The transverse-field Ising model on a ring of 5 diamonds, at Γ = 3

With Pauli matrices on 15 sites, H = C − Γ Σ Xᵢ and C = Σ J ZᵢZⱼ over 25 bonds:
J = −1 on the path 1–2–…–15, 1–3, 1–14, 1–15, 2–4, 4–6, 5–7, 7–9, 8–10, 10–12, 11–13, 13–15
Bound the lowest energy E₀.

Bounds are rounded outwards (lower ones down, upper ones up), and the values g(b) are rounded down before they are summed. Errors come from the printed bounds.

C is least, −25, in 2 configurations, such as all up. So −25 − 15×3 = −70 ≤ E₀ ≤ −45, the energy with every X = 1. Give each site half of its bonds' energy, of size at most ½Σ|J|. Xᵢ anticommutes with that, so E₀ ≥ −10×√(3² + 1.5²) − 5×√(3² + 2²) ≥ −51.569.

No off-diagonal element is positive, so E₀ ≥ min Hψ/ψ over configurations, for any ψ > 0 (Barta). Take ψ = r^(C/2) with r = 0.842. If flipping site i raises C by 2bᵢ, then Hψ/ψ = Σ g(bᵢ) with g(b) = −b/2 − 3×0.842ᵇ, which is at least −3.508 at b = 4, −3.291 at 3, −3.127 at 2, −3.026 at 1, −3 at 0, −3.063 at −1, −3.232 at −2, −3.526 at −3, −3.969 at −4. The worst configuration at 8 of the 19 values of C:
C | configurations | down spins of the worst | Hψ/ψ
−25 | 2 | {} | 5g(4) + 10g(3) ≥ −50.45
−19 | 20 | {2} | 3g(4) + 8g(3) + 2g(2) + g(1) + g(−3) ≥ −49.658
−17 | 90 | {1} | 4g(4) + 6g(3) + 4g(1) + g(−4) ≥ −49.851
−9 | 1380 | {1,4} | 3g(4) + 4g(3) + 4g(1) + 2g(−1) + 2g(−4) ≥ −49.856
−3 | 3960 | {1,4,8} | g(4) + 2g(3) + 2g(2) + 5g(1) + 2g(−1) + g(−3) + 2g(−4) ≥ −49.064
3 | 4960 | {2,5,6,8,9,11} | 2g(3) + 2g(2) + 2g(1) + 4g(−1) + 2g(−2) + 2g(−3) + g(−4) ≥ −48.625
7 | 2330 | {1,4,7,10} | g(4) + 4g(1) + 6g(−1) + 4g(−4) ≥ −49.866
15 | 2 | {1,4,7,10,13} | 10g(−1) + 5g(−4) ≥ −50.475
The other 11 values of C give at least −49.861, so Barta's bound is E₀ ≥ −50.475.

The eigenvector certifies −47.64678 ≤ E₀ ≤ −47.64677. It has mean X ≈ 0.92, and weight ≈ 0.0072 on the 2 minima of C. Optimized Barta and Rayleigh bounds, with sizes counted after symmetry, and errors from that upper end relative to the 2.64677 that it gains below −45:
  log ψ ∝ C (1 parameter): −50.457 (106%) and −47.593 (2.0%)
  a weight per bond (2 parameters): −49.505 (70%) and −47.593 (2.0%)
  + ZᵢZⱼ at distance 2 (4 parameters, 0.1 s): −48.461 (31%) and −47.6403 (0.24%)
  + all ZᵢZⱼ (8 parameters, 0.1 s): −48.010 (14%) and −47.6454 (0.052%)
  + any function of each bᵢ (11 parameters, 0.2 s): −47.773 (4.8%) and −47.6464 (0.014%)
Minimizing ⟨H⟩ subject only to ⟨O†O⟩ ≥ 0 needs no enumeration. It gives −47.811 (6.2%; 26 moments) with O spanned by 1 and single Paulis, −47.811 (6.2%; 52 moments, 0.1 s) with bond ZZ too and −47.6540 (0.27%; 280 moments, 2 s) with all bond strings.

The two simple lower bounds at other fields, each retuned:
Γ | anticommutation ≥ | r | Barta ≥ | E₀ ≤
0.25 | −25.29 | 0.44 | −25.26 | −25.14
1 | −29.21 | 0.649 | −28.63 | −27.30
10 | −152.11 | 0.9502 | −151.58 | −150.66